The Hartree–Fock weight in nitrosyl fluoride, from energy moments

Nitrosyl fluoride, FNO, lies in the yz plane, with z pointing from N to O and F on the +y side. It has F–N = 1.48 Å, N–O = 1.14 Å and ∠FNO = 111°. Ĥ is the Coulomb Hamiltonian of 14 electrons (10 more are frozen) in 10 orbitals: 6a′² 7a′² 8a′² 1a″² 9a′² 2a″² 10a′² of Hartree–Fock (RHF) in cc-pVDZ, and the 3 virtual combinations closest to the STO-3G space. Its rounded integrals define a finite-basis problem, not the continuum one. Energies are in mEh, with totals counted from E(RHF) = −228.634 Eh. The Fock levels are 6a′ −989 (47% on O), 7a′ −800 (45% on O), 8a′ −779, 1a″ −738, 9a′ −624 (85% on F), 2a″ −615 (74% on F), 10a′ −508 (39% on O), 3a″ 107 (58% on N), 11a′ 267 (59% on N) and 12a′ 797 (54% on N). Percentages are uncertified weights of orbitals on atoms and, below, of vectors in excitations i → a of the RHF determinant (only the largest are listed).

ψ is the lowest of 2528 ¹A′ states (in Cs), with energy E₀. Bound w = |⟨Φ|ψ⟩|², for the RHF determinant Φ, from its Lanczos coefficients a_k (diagonal) and b_k, which encode its energy moments, and a sharp floor under the second level. Bounds are rounded outwards. Widths are taken from the printed bounds; other table entries, intermediate steps and diagnostics use unrounded values.

As exceptions, (V/D)², the share of the variance and the share of the slack come from the printed numbers.

The second ¹A′ level (56% 2a″ → 3a″), rounded down, is β = 147. A verified Cholesky factorization of Ĥ − β plus a rank-one term proves that only ψ lies below it (this step needs the whole matrix, and is not timed below). So w is Φ's whole weight below 147. These are the heaviest excitations in ψ, each with the norm V and mean energy D of its part of ĤΦ, and the first-order weight (V/D)² (all uncertified):
excitation | coupling V | energy D | (V/D)² | weight in ψ
10a′² → 11a′² | 125 | 918 | 0.019 | 0.015
2a″ 10a′ → 3a″ 11a′ | 106 | 999 | 0.011 | 0.011
1a″² → 3a″² | 141 | 1003 | 0.020 | 0.011
1a″ 2a″ → 3a″² | 103 | 1218 | 0.0072 | 0.0077
7a′ 1a″ → 3a″ 11a′ | 144 | 1370 | 0.011 | 0.0059

Their V² make up 35% of the variance, b₁² = 471.35². With a₁ = 0, Cantelli's inequality gives w ≥ 147²/(147² + 471.35²) ≈ 0.088. Next, a₂ = 1957.16, so the Ritz values are 978.58 ∓ √(978.58² + 471.35²) = −107.60 and 2064.76. As E₀ is below the first, averaging (Ĥ − 2064.76)² in Φ gives w ≤ (471.35² + 2064.76²)/2172.36² ≈ 0.951 (Gauss). For the other side, the pivots of the Lanczos matrix minus β start from d₁ = −147, with d₂ = 1957.16 − 147 + 471.35²/147 = 3321.5. Closing the chain with a* = β + b₂²/d₂ = 147 + 1045.16²/3321.5 = 475.9 makes β an eigenvalue, with the levels −280.3, 147 and 2566.3 (Gauss–Radau) and the lowest eigenvector (1, −0.5946, 0.8219). No spectrum with these moments has less weight below β (Chebyshev–Markov–Stieltjes), so w ≥ 1/(1 + 0.5946² + 0.8219²) ≈ 0.492.

Repeating this for 10 steps (52 ms to find a_k and b_k), the lowest levels also enclose E₀ (Lehmann, Ritz). The last column uses the uncertified w = 0.8996:
k | a_k | b_k | d_k | a* | E₀ ≥ | E₀ ≤ | w ≥ | w ≤ | width/(1 − w)
1 | 0 | 471 | −147 | −1364 | −1511.4 | 0 | 0.088 | 1 | 9.1
2 | 1957 | 1045 | 3322 | 476 | −280.3 | −107.6 | 0.492 | 0.951 | 4.6
3 | 3456 | 1867 | 2980 | 1316 | −173.2 | −125.0 | 0.733 | 0.930 | 2.0
4 | 4278 | 2282 | 2962 | 1905 | −149.4 | −130.8 | 0.824 | 0.918 | 0.94
5 | 4992 | 2327 | 3087 | 1902 | −141.0 | −133.4 | 0.866 | 0.911 | 0.45
6 | 5318 | 3178 | 3417 | 3103 | −138.3 | −134.4 | 0.881 | 0.907 | 0.26
7 | 9073 | 4655 | 5970 | 3777 | −136.8 | −134.8 | 0.891 | 0.906 | 0.15
8 | 6642 | 2460 | 2864 | 2260 | −136.13 | −135.21 | 0.8960 | 0.9035 | 0.075
9 | 5548 | 3297 | 3287 | 3454 | −135.88 | −135.37 | 0.8980 | 0.9026 | 0.046
10 | 5880 | 2614 | 2426 | 2965 | −135.78 | −135.50 | 0.8989 | 0.9017 | 0.028

At k = 3, 85% of the slack is in the lower bound, whose spectrum puts 0.22 at 147. The true second level has 0.0082, and the heaviest excited levels have 0.0082 at 148 (56% 2a″ → 3a″), 0.0072 at 554 (30% 7a′ → 11a′) and 0.0035 at 701 (16% 1a″ 2a″ → 3a″²), uncertified. Lowering β to 6 or −79 would leave w ≥ 0.444 or 0.078. Knowing E₀ = −135.71 would give Eckart's w ≥ 147/282.71 ≈ 0.519, and Gordon's w ≤ 1/(1 + (135.71/471.35)²) ≈ 0.924, and then [0.834, 0.911] at k = 2, [0.878, 0.905] at k = 3 and [0.891, 0.903] at k = 4.

Varying F–N, with new orbitals each time:
F–N | b₁ | a₂ | b₂ | β | w ≥ (Cantelli) | w at k = 2 | w later | heaviest excitation
1.30 Å | 448 | 2045 | 1004 | 261 | 0.253 | [0.694, 0.958] | [0.9216, 0.9249] at k = 8 | 1.5% 2a″² → 3a″²
1.48 Å | 471 | 1957 | 1045 | 147 | 0.088 | [0.492, 0.951] | [0.8980, 0.9026] at k = 9 | 1.5% 10a′² → 11a′²
1.70 Å | 491 | 1938 | 1094 | 42 | 0.007 | [0.237, 0.947] | [0.8728, 0.8774] at k = 11 | 3.5% 10a′² → 11a′²
2.00 Å | 505 | 1963 | 1118 | −42 | none | [0.055, 0.945] | [0.8460, 0.8495] at k = 15 | 5.1% 10a′² → 11a′²
2.40 Å | 515 | 1987 | 1122 | −106 | none | [0, 0.944] | [0.7902, 0.7938] at k = 18 | 7.3% 10a′² → 11a′²

So w falls at each step from 1.30 Å to 2.40 Å.